Driven Jaynes–Cummings model: lowest level of a sector

A doublet (σz = ±1, σ₊ = σ₋† = |↑⟩⟨↓|) couples to an untruncated oscillator a. In units of a's quantum,
H = a†a + σz + 1.5(aσ₊ + a†σ₋) + 0.25(σ₊ + σ₋).
Enclose the lowest energy E among the states that H connects to |0,↓⟩ (no quanta).

Bounds are rounded outwards (lower ones down, upper ones up). Gaps, misses and percentage errors come from the printed numbers.

aσ₊ annihilates |0,↓⟩, and σ₊ and a†σ₋ alternately generate |0,↓⟩, |0,↑⟩, |1,↓⟩, |1,↑⟩, |2,↓⟩, …. In this chain d(n) = ⟨n|H|n⟩ and β(n) = ⟨n−1|H|n⟩², counting sites from 0.
|j,↓⟩: d(2j) = j − 1, β(2j) = 2.25j.
|j,↑⟩: d(2j+1) = j + 1, β(2j+1) = 0.0625.
Thus d = −1, 1, 0, 2, 1, 3, 2, 4, … and β = 0, 0.0625, 2.25, 0.0625, 4.5, 0.0625, 6.75, 0.0625, ….

For any weight q > 0, a link can lower the energy by at most qψ(n)² + (β/q)ψ(n−1)², by a completed square. So H ≥ diag R, with R(n) = d(n) − q(n) − β(n+1)/q(n+1) and q(0) = 0. The weights q(2j) = j and q(2j+1) = 0.2 give
R(2j) = j − 1 − j − 0.3125 = −1.3125,
R(2j+1) = j + 1 − 0.2 − 2.25 = j − 1.45.
So R = −1.3125, −1.45, −1.3125, −0.45, −1.3125, … and E ≥ R(1) = −1.45.

Now keep sites 0 to 6 exact. For the tail, q(2j) = 0.9j and q(2j+1) = 0.625 give
R(2j) = j − 1 − 0.9j − 0.1 = 0.1j − 1.1,
R(2j+1) = j + 1 − 0.625 − 2.5 = j − 2.125.
Beyond site 6, R(n) ≥ R(8) = −0.7 ≥ x = −1.2185, so there the pivots of H − x, eliminated inwards by p(n) = d(n) − x − β(n+1)/p(n+1), are at least q(n). From q(7) = 0.625, rounding down:
p(6): 3.2185 − 0.0625/0.625 → 3.1185
p(5): 4.2185 − 6.75/3.1185 → 2.0539
p(4): 2.2185 − 0.0625/2.0539 → 2.188
p(3): 3.2185 − 4.5/2.188 → 1.1618
p(2): 1.2185 − 0.0625/1.1618 → 1.1647
p(1): 2.2185 − 2.25/1.1647 → 0.2866
p(0): 0.2185 − 0.0625/0.2866 → 0.0004
All are positive, so E ≥ −1.2185. The state ψ = (89, −78, 100, −22, 21, −2, 2) has Σψ² = 24938 and Σdψ² = −7921 + 6084 + 968 + 441 + 12 + 8 = −408, and the links subtract 2(6942√0.0625 + 7800√2.25 + 2200√0.0625 + 462√4.5 + 42√0.0625 + 4√6.75) ≥ 29972.8, so ⟨H⟩ ≤ (−408 − 29972.8)/24938 ≤ −1.2182.

The coupling lowers the level by S = d(0) − E ≈ 0.218. Each row is a separate certificate, whose pivots keep more digits than the worked ones.
last site kept | lower (pivots) | upper (chain cut there) | gap/S | time
1 | −1.61 | −1.03 | 2.7 | 3 ms
2 | −1.239 | −1.196 | 0.20 | 2 ms
3 | −1.232 | −1.204 | 0.13 | 2 ms
5 | −1.21845 | −1.21807 | 0.0017 | 3 ms
6 | −1.218344 | −1.218326 | 8.3e-5 | 3 ms
8 | −1.218329837 | −1.218329779 | 2.7e-7 | 3 ms

The bound −1.45 misses by 106% of S, of which 52% is ⟨R⟩ − R(1) and 48% the dropped squares. Uncertified, ⟨a†a⟩ ≈ 0.457 and ⟨σz⟩ ≈ −0.477.

Second-order perturbation theory about site 0 gives −1 − 0.0625/2 ≈ −1.031, which is too high by 86% of S. Fourth order adds (0.0625/2²)(0.0625/2 − 2.25/1) ≈ −0.035, and the sum, −1.066, is too high by 70% of S.

With the couplings scaled by λ, new round weights, and the miss and S taken from each row's upper bound:
λ | bound from the least R | E | its miss/S
0.25 | −1.00313 | [−1.00210, −1.00209] | 50%
0.5 | −1.01250 | [−1.01078, −1.01077] | 16%
1.5 | −4.69 | [−2.03, −2.02] | 262%
2 | −8.04 | [−3.13, −3.12] | 232%
3 | −19.30 | [−6.20, −6.19] | 253%